3-state Potts chain, with J₁, J₂ and J₃

Each site of an infinite chain has a colour s, which is a, b or c. The energy is the sum over i of w = J₁δ(sᵢ₋₁, sᵢ) + J₂δ(sᵢ₋₂, sᵢ) + J₃δ(sᵢ₋₃, sᵢ). Bound the least energy per site, E₀, over all sequences, for (J₁, J₂, J₃) = (2, 1, 2), (−3, 1, 2), (3, 2, 3) and (3, −1, −1).

The colours are equivalent, so after each step they are renamed in order of first appearance in the state. A sequence is a walk v → v′ on 5 states, the last three symbols, and w(x) is the cost of appending x. For any function u, u(v′) − u(v) telescopes, so E₀ ≥ min [w + u(v′) − u(v)] over all steps. Any cycle's mean cost is an upper bound, and the best u reaches the minimum mean cycle.

For (2, 1, 2), no step is cheaper than appending b to aaa, so E₀ ≥ 0. Howard's policy iteration chooses one step p from each state, at first the cheapest. It keeps the best cycle, reroutes the states that miss it, and solves u(v) = w − (cycle mean) + u(v′) along p. The next round takes the steps of least w + u(v′). The table gives each round's p, after rerouting, and its u.

v | w(a) | w(b) | w(c) | p₁ | u₁
aaa | 5 | 0 | 0 | b | −1/2
aab | 3 | 2 | 0 | c | 0
aba | 4 | 1 | 0 | c | 0
abb | 2 | 3 | 0 | c | −1/2
abc | 2 | 1 | 2 | b | 1/2

Round 1: repeating (abac) gives E₀ ≤ 1/2. Take u = u₁. Then no excess Δ = w + u(v′) − u(v) − 1/2 is negative:

v | u | Δ(a) | Δ(b) | Δ(c)
aaa | −1/2 | 9/2 | 0 | 0
aab | 0 | 5/2 | 1 | 0
aba | 0 | 3 | 1/2 | 0
abb | −1/2 | 2 | 5/2 | 0
abc | 1/2 | 3/2 | 0 | 1/2

Δ vanishes along abc → aba → abc, which repeats (abac), so E₀ = J₂/2 = 1/2. No other cycle ties. Now vary J₂ alone. As E₀ is concave, certificates at the crossings and limits (not shown) prove the whole table.

a ground state | E₀ | range
(ab) | J₂ | J₂ ≤ 0
(abac) | J₂/2 | 0 ≤ J₂ ≤ 4/3
(aabccabbc) | 2/3 | J₂ ≥ 4/3

For (−3, 1, 2), no step is cheaper than appending b to aab, so E₀ ≥ −3.

v | w(a) | w(b) | w(c) | p₁ | u₁ | p₂ | u₂ | p₃ | u₃
aaa | 0 | 0 | 0 | a | 0 | b | 3/2 | b | 0
aab | 3 | −3 | 0 | b | −5 | b | 0 | b | −5/3
aba | −1 | 1 | 0 | a | −3 | c | 3/2 | c | 0
abb | 2 | −2 | 0 | b | −2 | c | 3/2 | b | −1/3
abc | 2 | 1 | −3 | c | −5 | c | 0 | c | −5/3

Gaps are relative to the full range of the energy per site, from the minimum to the maximum mean cycle, 11/3.
Round 1: repeating (a) gives E₀ ≤ 0. A worst step, aaa → aab, gives E₀ ≥ −5, a gap of 136%.
Round 2: repeating (aabbcc) gives E₀ ≤ −3/2. The worst step, abb → aaa, gives E₀ ≥ −2 + 3/2 − 3/2 = −2, a gap of 14%.
Round 3: repeating (aaabbb) gives E₀ ≤ −5/3. Take u = u₃. Then no excess Δ = w + u(v′) − u(v) + 5/3 is negative:

v | u | Δ(a) | Δ(b) | Δ(c)
aaa | 0 | 5/3 | 0 | 0
aab | −5/3 | 19/3 | 0 | 5/3
aba | 0 | 1/3 | 8/3 | 0
abb | −1/3 | 7/3 | 0 | 1/3
abc | −5/3 | 11/3 | 13/3 | 0

Δ vanishes along aab → abb → aaa → aab, which repeats (aaabbb), so E₀ = (2J₁ + J₂)/3 = −5/3. In all, 4 steps on 3 states lie on such cycles. The largest eigenvalue of their adjacency matrix is the root 1.2599 of x³ − 2, whose logarithm, 0.231, is the residual entropy per site. Now vary J₂ alone.

a ground state | E₀ | range
(a) | J₂ − 1 | J₂ ≤ −3/2
(aaabbb) | (J₂ − 6)/3 | −3/2 ≤ J₂ ≤ 3/2
(aabbcc) | −3/2 | J₂ ≥ 3/2

For (3, 2, 3), no step is cheaper than appending b to aaa, so E₀ ≥ 0.

v | w(a) | w(b) | w(c) | p₁ | u₁
aaa | 8 | 0 | 0 | b | −1
aab | 5 | 3 | 0 | c | 0
aba | 6 | 2 | 0 | c | 0
abb | 3 | 5 | 0 | c | −1
abc | 3 | 2 | 3 | b | 1

Round 1: repeating (abac) gives E₀ ≤ 1. Take u = u₁. Then no excess Δ = w + u(v′) − u(v) − 1 is negative:

v | u | Δ(a) | Δ(b) | Δ(c)
aaa | −1 | 7 | 0 | 0
aab | 0 | 4 | 1 | 0
aba | 0 | 4 | 1 | 0
abb | −1 | 3 | 4 | 0
abc | 1 | 2 | 0 | 0

Δ vanishes along abc → aba → abc, which repeats (abac), so E₀ = J₂/2 = 1. Other cycles, such as (aabccabbc), have no excess either. In all, 5 steps on 4 states lie on such cycles. The largest eigenvalue of their adjacency matrix is the root 1.3247 of x³ − x − 1, whose logarithm, 0.281, is the residual entropy per site. Now vary J₂ alone.

a ground state | E₀ | range
(ab) | J₂ | J₂ ≤ 0
(abac) | J₂/2 | 0 ≤ J₂ ≤ 2
(aabccabbc) | 1 | J₂ ≥ 2

For (3, −1, −1), no step is cheaper than appending a to aab, so E₀ ≥ −1 − 1 = −2.

v | w(a) | w(b) | w(c) | p₁ | u₁
aaa | 1 | 0 | 0 | b | 0
aab | −2 | 3 | 0 | a | −1
aba | 2 | −1 | 0 | b | 0
abb | −1 | 2 | 0 | a | −1
abc | −1 | −1 | 3 | b | 0

Round 1: repeating (ab) gives E₀ ≤ −1. Take u = u₁. Then no excess Δ = w + u(v′) − u(v) + 1 is negative:

v | u | Δ(a) | Δ(b) | Δ(c)
aaa | 0 | 2 | 0 | 0
aab | −1 | 0 | 4 | 2
aba | 0 | 2 | 0 | 1
abb | −1 | 0 | 4 | 1
abc | 0 | 0 | 0 | 3

Δ vanishes along abc → abc, which repeats (abc), so E₀ = J₃ = −1. The only other such cycle, (ab), shares no state with it, so there is no residual entropy. Now vary J₂ alone.

a ground state | E₀ | range
(ab) | J₂ | J₂ ≤ −1
(abc) | −1 | J₂ ≥ −1